Rydberg blockade on an 8×5 array, at detuning Δ = −1

40 atoms sit on a square grid of spacing 1:
  1  2  3  4  5
  6  7  8  9 10
 11 12 13 14 15
 16 17 18 19 20
 21 22 23 24 25
 26 27 28 29 30
 31 32 33 34 35
 36 37 38 39 40
A radius of 1.2 blockades 67 pairs. No such pair may be doubly excited. In units of half the Rabi frequency, H = −Σ σˣᵢ − Δk on the allowed configurations, where k counts excited atoms and Δ = −1. Bound the lowest energy E₀.

Bounds, including those on Hψ/ψ, ⟨k⟩ and the cliques' levels, are rounded outwards (lower ones down, upper ones up). Widths come from the printed bounds.

Keeping the blockade only inside the cliques {1,6}, {2,3}, {4,9}, {5,10}, {7,8}, {11,16}, {12,13}, {14,15}, {17,22}, {18,19}, {20,25}, {21,26}, {23,24}, {27,32}, {28,29}, {30,35}, {31,36}, {33,34}, {37,38}, {39,40} enlarges the space, which can only lower the energy. Each clique is then a superatom whose drive grows as √size, with lowest level −(−1 + √(1 + 4×2))/2 = −1, so E₀ ≥ −20×1 = −20. Keeping it inside the larger parts {1…20} and {21…40}, with 6743 and 6743 states, certified diagonalization gives E₀ ≥ −8.129 − 8.129 = −16.258.

Off-diagonal elements are ≤ 0, so E₀ ≥ min Hψ/ψ for any ψ > 0 (Barta). The N(k) configurations with k excitations leave at most F(k) atoms free to be excited. Take ψ = 0.5ᵏ. Then Hψ/ψ (last column) is lowest for an excited set that leaves the most free:
k | N | F | −k/0.5 + k − 0.5F ≥
0 | 1 | 40 | −20
1 | 40 | 37 | −19.5
2 | 713 | 34 | −19
3 | 7500 | 32 | −19
4 | 51,991 | 30 | −19
5 | 251,354 | 28 | −19
6 | 875,407 | 26 | −19
7 | 2,239,218 | 24 | −19
8 | 4,255,370 | 22 | −19
9 | 6,047,712 | 20 | −19
10 | 6,450,890 | 18 | −19
11 | 5,175,586 | 16 | −19
12 | 3,130,171 | 14 | −19
13 | 1,432,508 | 12 | −19
14 | 499,425 | 10 | −19
15 | 133,914 | 8 | −19
16 | 27,841 | 6 | −19
17 | 4466 | 4 | −19
18 | 534 | 3 | −19.5
19 | 44 | 1 | −19.5
20 | 2 | 0 | −20
So this ψ gives E₀ ≥ −20.00. From above, ψ = 0.4ᵏ weights the rows by N×0.16ᵏ, mostly k = 1 (4.6%), k = 2 (13.1%), k = 3 (22.0%), k = 4 (24.4%), k = 5 (18.8%), k = 6 (10.5%), k = 7 (4.3%) and k = 8 (1.3%). The unrounded weights give ⟨k⟩ ≥ 3.951, so E₀ ≤ −(−1 + 2/0.4)⟨k⟩ ≤ −15.80.

Now let ψ be any function of k. Barta gives E₀ ≥ −19.01 if every ratio r(k) = ψ(k+1)/ψ(k) has F(k)r(k) ≤ 19.01 + k − k/r(k−1). Rounding each down:
  r(0) = 19.01/40 → 0.4752
  r(1) = (19.01 + 1 − 1/0.4752)/37 → 0.4839
  r(2) = (19.01 + 2 − 2/0.4839)/34 → 0.4963
  r(3) = (19.01 + 3 − 3/0.4963)/32 → 0.4989
  then 0.4997, 0.5001, 0.5004, 0.5008, 0.5016, 0.5033, 0.5078, 0.5217, 0.572, 0.7735, 1.491, 2.9937, 4.9442, 8.1429, 11.5998, 36.372
and finally 19.01 + 20 − 20/36.372 ≈ 38 ≥ 0. This is a tridiagonal eigenproblem with squared off-diagonals (k+1)F(k) = 40, 74, 102, 128, 150, 168, 182, 192, 198, 200, 198, 192, 182, 168, 150, 128, 102, 72, 57, 20. Rayleigh's upper bound replaces F(k) by its mean (k+1)N(k+1)/N(k), giving 40, 71.3, 94.7, 111, 121, 125, 125, 122, 115, 107, 97.1, 87.1, 77.3, 68.3, 60.3, 53.2, 46.4, 38.7, 29.7, 18.2.

Barta's and Rayleigh's bounds, each optimized separately, with parameters counted after symmetry and widths relative to the 15.83 that driving provably gains:
  ψ(k), from the two tridiagonal eigenvalues (20 parameters): [−19.01, −15.83], 20%
The larger parts do better from below, and narrow that to [−16.258, −15.83], 2.7%.

Elsewhere ψ(k) gives [−8.69, −8.23] at Δ = −4, [−26.88, −21.04] at Δ = 0, [−52.04, −46.38] at Δ = 2 and [−401.03, −400.90] at Δ = 20. For large Δ the ends approach −20Δ − 20/Δ and −20Δ − 18.2/Δ.